Two-sided Dirac bounds for a muon bound to a hollow S nucleus

In the continuum in three dimensions (ħ = c = 1, unit mass), the radial Dirac equations are G′ + κG/r = (1 + E − V)F and F′ − κF/r = (1 − E + V)G, with V = −0.117/1.6 for r < 1.6 and −0.117/r beyond. This models a fixed nucleus with Z = 16, with rounded parameters and no other forces, and mc² is taken as 105.7 MeV. Bound the lowest level above −1 for κ = −1 (1s1/2), κ = −2 (2p3/2) and κ = 1 (2p1/2). Errors are relative to the binding energy 1 − E.

Bounds are rounded outwards (lower ones down, upper ones up). Errors come from the printed numbers.

Eliminating F shows that Q = ∫[(G′ + κG/r)²/(1 + E − V) + (1 − E + V)G²] dr vanishes on an eigenfunction. Its denominator is positive for E > −1, as V ≤ 0. Completing the square with any guess y(r) for −F/G gives Q ≥ ∫(1 + y²)(L − E)G² dr, where L = V + (1 − y² + y′ − 2κy/r)/(1 + y²). So E ≥ inf L. Since Q falls as E rises, any G with Q < 0 at a trial energy under 1 puts a level below it (Talman's minimax). Averages are taken in G². From a simple start, and with coefficients from convex optimization, each step adds the term that does best and can be rounded and proved in interval arithmetic, with near ties going to the shorter formula. A few of the others, picked by rank, are compared with it, using unrounded and uncertified optima. The tables give L at a few radii, the lower bound's error, and the time to round and prove it. Errors are measured from the middle of a validated node count's interval.

Take κ = −1 (1s1/2). As V ≥ −0.117/r, E ≥ √(1 − 0.117²) ≥ 0.99313 (3.6%).
1. With y = 0.0587, L = V + (0.99655431 + 0.1174/r)/1.00344569 ≥ 0.99313, tightest at r ≈ 1.6.
A node count gives 0.99336743 < E < 0.99336744.
step | L(2) | L(5.9) | L(12) | L(21) | L(40) | error | time
1 | 0.99313 | 0.99313 | 0.99313 | 0.99313 | 0.99313 | 3.6% | 10 ms
G = r e^(−0.11r) has ⟨V⟩ ≈ −0.01264643 and ⟨0.11²/(1.993386 − V)⟩ ≈ 0.00603196, whose sum is below −0.006614, so E ≤ 0.993386 (0.28%). G = r^1.05 e^(−0.118r) has ⟨V⟩ ≈ −0.012942103 and ⟨(0.05/r − 0.118)²/(1.9933697 − V)⟩ ≈ 0.006311760, whose sum is below −0.0066303, so E ≤ 0.9933697 (0.034%). The Schrödinger equation gives about 0.9933844, rest mass included, which these bounds exclude even without the node count.

Take κ = −2 (2p3/2). As V ≥ −0.117/r, E ≥ √(1 − (0.117/2)²) ≥ 0.998287408 (0.0018%).
1. With y = 0.0292751, y′ + 4y/r = 0.1171004/r and L ≥ 0.998287404, tightest at r = ∞.
A node count gives 0.9982874395 < E < 0.9982874396.
step | L(10) | L(24) | L(40) | L(62) | L(100) | error | time
1 | 0.998287418 | 0.998287410 | 0.998287408 | 0.998287407 | 0.998287406 | 0.0021% | 10 ms
G = r² e^(−0.059r) has ⟨V⟩ ≈ −0.00345146776 and ⟨0.059²/(1.99828753 − V)⟩ ≈ 0.00173898967, whose sum is below −0.00171247, so E ≤ 0.99828753 (0.0053%).

Take κ = 1 (2p1/2).
1. With y = −1.447/r + 0.0287, y′ − 2y/r = 4.341/r² − 0.0574/r and L ≥ 0.99824, tightest at r ≈ 37.
2. Adding r/(25 + r²) removes 96% of the error. That gain would be 96% as large with 1/(2 + r). With y = −1.44/r + 0.02926 − 0.0537r/(25 + r²), y′ − 2y/r = 4.32/r² − 0.05852/r + 0.0537(25 + 3r²)/(25 + r²)² and L ≥ 0.99828, tightest at r ≈ 12 and 40.
3. Adding r e^(−0.5r) removes 54% of the error. That gain would be 55% as large with e^(−0.1r). With y = −1.432/r + 0.029293 − 0.0635r/(25 + r²) − 0.004r e^(−0.5r), y′ − 2y/r = 4.296/r² − 0.058586/r + 0.0635(25 + 3r²)/(25 + r²)² + 0.002(2 + r)e^(−0.5r) and L ≥ 0.99828088, tightest at r ≈ 20 and 53.
A node count gives 0.9982816311 < E < 0.9982816312.
step | L(10) | L(24) | L(40) | L(62) | L(100) | error | time
1 | 0.998915 | 0.998271 | 0.998241 | 0.998259 | 0.998285 | 2.4% | 90 ms
2 | 0.9982843 | 0.9982811 | 0.9982801 | 0.9982808 | 0.9982826 | 0.095% | 0.1 s
3 | 0.9982975 | 0.99828119 | 0.99828105 | 0.99828094 | 0.99828158 | 0.044% | 0.4 s
G = r² e^(−0.059r) has ⟨V⟩ ≈ −0.00345146776 and ⟨(3/r − 0.059)²/(1.99828168 − V)⟩ ≈ 0.00173313951, whose sum is below −0.00171832, so E ≤ 0.99828168 (0.0028%). G = r^1.99 e^(−0.0586r) has ⟨V⟩ ≈ −0.003445293088 and ⟨(2.99/r − 0.0586)²/(1.99828164 − V)⟩ ≈ 0.001726930562, whose sum is below −0.00171836, so E ≤ 0.99828164 (0.00052%).

Without the node counts, the best bounds above put E(−2) − E(−1) between 0.519 and 0.546 MeV, and E(1) − E(−2) between −0.000703 and −0.000609 MeV, which fixes the sign of this spin–orbit splitting.